Casimir bounds for Cu₇Ni₃ as a 10-site fragment of the honeycomb lattice

Sites 1, 5, 9 are Ni²⁺ (s = 1); sites 2, 3, 4, 6, 7, 8, 10 are Cu²⁺ (s = 1/2). H = Σ J Sᵢ·Sⱼ over 9 bonds (model values, cm⁻¹):
J = 40 on 1–3, 2–5, 5–8, 7–9, 9–10
J = 30 on 2–3, 3–6, 4–7, 6–7
Bound E₀, the lowest of its 3456 energies, by splitting H into solvable pieces.

Bounds are rounded outwards (lower ones down, upper ones up). Gaps, the slack and its shares come from the printed numbers.

If H is a sum of pieces, E₀ is at least the sum of their lowest eigenvalues. S(A) sums the spins on the sites A, so S(A)² = Σ s(s+1) + 2Σ Sᵢ·Sⱼ. Two such spins of sizes a and b, coupled to c (written a ⊗ b → c), have S(A)·S(B) = [c(c+1) − a(a+1) − b(b+1)]/2.

Minimizing each bond, E₀ ≥ −5×40×(1/2)×(1 + 1) − 4×30×(1/2)×(1/2 + 1) = −290. That would need S₃·S(1,2,6) = −1 − 2×0.75 = −2.5, below its minimum −1.5.

A star is a site with some of its neighbours. A linear program shares the couplings among stars:
  30 S₃·S(1,2,6) ≥ −30×(1/2)×(2 + 1) = −45
  30 S₇·S(4,6,9) ≥ −30×(1/2)×(2 + 1) = −45
  40 S₅·S(2,8) ≥ −40×1×(1 + 1) = −80
  10 S₉·S(7,10) ≥ −10×1×(1 + 1) = −20
  10 S₁·S₃ ≥ −10×(1/2)×(1 + 1) = −10
  30 S₉·S₁₀ ≥ −30×(1/2)×(1 + 1) = −30
Pairs in several pieces get their full J: 30 + 10 = 40 on 1–3, 7–9, 9–10. So E₀ ≥ −45 − 45 − 80 − 20 − 10 − 30 = −230.

Any state's mean energy bounds E₀ from above. A collinear state with 3, 5, 7, 10 down satisfies every bond and gives −5×20 − 4×7.5 = −130. In a coupled state Sᵢ acts as gᵢS(A) (projection theorem), with g = 1 at first. Joining A to B adds the energy K times the product S(A)·S(B), where K = Σ J gᵢgⱼ over the bonds between them:
  Align S(1,6) to 3/2: g = 1/3 for s = 1/2 and 2/3 for s = 1.
  Align S(2,8) to 1: g = 1/2.
  S₉ with S₁₀, 1 ⊗ 1/2 → 1/2: product (0.75 − 2 − 0.75)/2 = −1, K = 40, energy −40; g scales by (2 − 1)/0.75 = 4/3 and −1/3.
  S₄ with S(9,10), 1/2 ⊗ 1/2 → 1: product (2 − 0.75 − 0.75)/2 = 0.25, K = 0, energy 0; g scales by 1/2 and 1/2.
  S(4,9,10) with S₇, 1 ⊗ 1/2 → 1/2: product (0.75 − 2 − 0.75)/2 = −1, K = 30×(1/2) + 40×(2/3) = 125/3, energy −125/3; g scales by (2 − 1)/0.75 = 4/3 and −1/3.
  S(2,8) with S₅, 1 ⊗ 1 → 0: product (0 − 2 − 2)/2 = −2, K = 2×40×(1/2) = 40, energy −80.
  S(1,6) with S₃, 3/2 ⊗ 1/2 → 1: product (2 − 3.75 − 0.75)/2 = −1.25, K = 40×(2/3) + 30×(1/3) = 110/3, energy −275/6; g scales by (3.75 − 1.25)/2 = 5/4 and −1/4.
  S(1,3,6) with S(4,7,9,10), 1 ⊗ 1/2 → 3/2: product (3.75 − 2 − 0.75)/2 = 0.5, K = 30×(−1/3)×(5/12) = −25/6, energy −25/12.
So E₀ ≤ −40 − 125/3 − 80 − 275/6 − 25/12 = −2515/12, with S = 3/2 carried by S(1,3,4,6,7,9,10).

method | certified E₀ | relative gap to −217.62
9 bonds | ≥ −290.00 | 33%
+ 12 stars | ≥ −230.00 | 5.7%
+ mixtures of S(A)², S(B)², S(A)·S(B) (3 s) | ≥ −230.00 | 5.7%
SDP, ⟨O†O⟩ ≥ 0 for O linear in the spins (45 moments, <0.1 s) | ≥ −334.95 | 54%
SDP, O quadratic (786 moments, 0.6 s) | ≥ −217.99 | 0.17%
collinear | ≤ −130.00 | 40%
coupled | ≤ −209.58 | 3.7%
diagonalization (blocks ≤ 207, <0.1 s) | −217.63 to −217.62 | 0

Uncertified ⟨Sᵢ·Sⱼ⟩ in the ground state (coupled state in brackets): −0.903 (−0.833) on 1–3, −0.135 (0.000) on 2–3, −0.972 (−1.000) on 2–5, −0.295 (−0.417) on 3–6, −0.324 (−0.500) on 4–7, −0.998 (−1.000) on 5–8, −0.281 (−0.069) on 6–7, −0.806 (−0.667) on 7–9, −0.986 (−1.000) on 9–10. The last split's slack, −217.62 + 230 = 12.38, divides among its pieces by how far their means in that state (from unrounded correlations) exceed their minima:
piece | mean | minimum | share
30 S₃·S(1,2,6) | −39.97 | −45 | 41%
30 S₇·S(4,6,9) | −42.33 | −45 | 22%
10 S₉·S(7,10) | −17.93 | −20 | 17%
40 S₅·S(2,8) | −78.8 | −80 | 10%
10 S₁·S₃ | −9.03 | −10 | 8%
30 S₉·S₁₀ | −29.59 | −30 | 3%
Rounding makes the shares total 101%.

Diagonalization finds S = 3/2 for the ground state. It puts other total spins, led by 1/2, above −212.65, so at least 4.97 cm⁻¹ higher.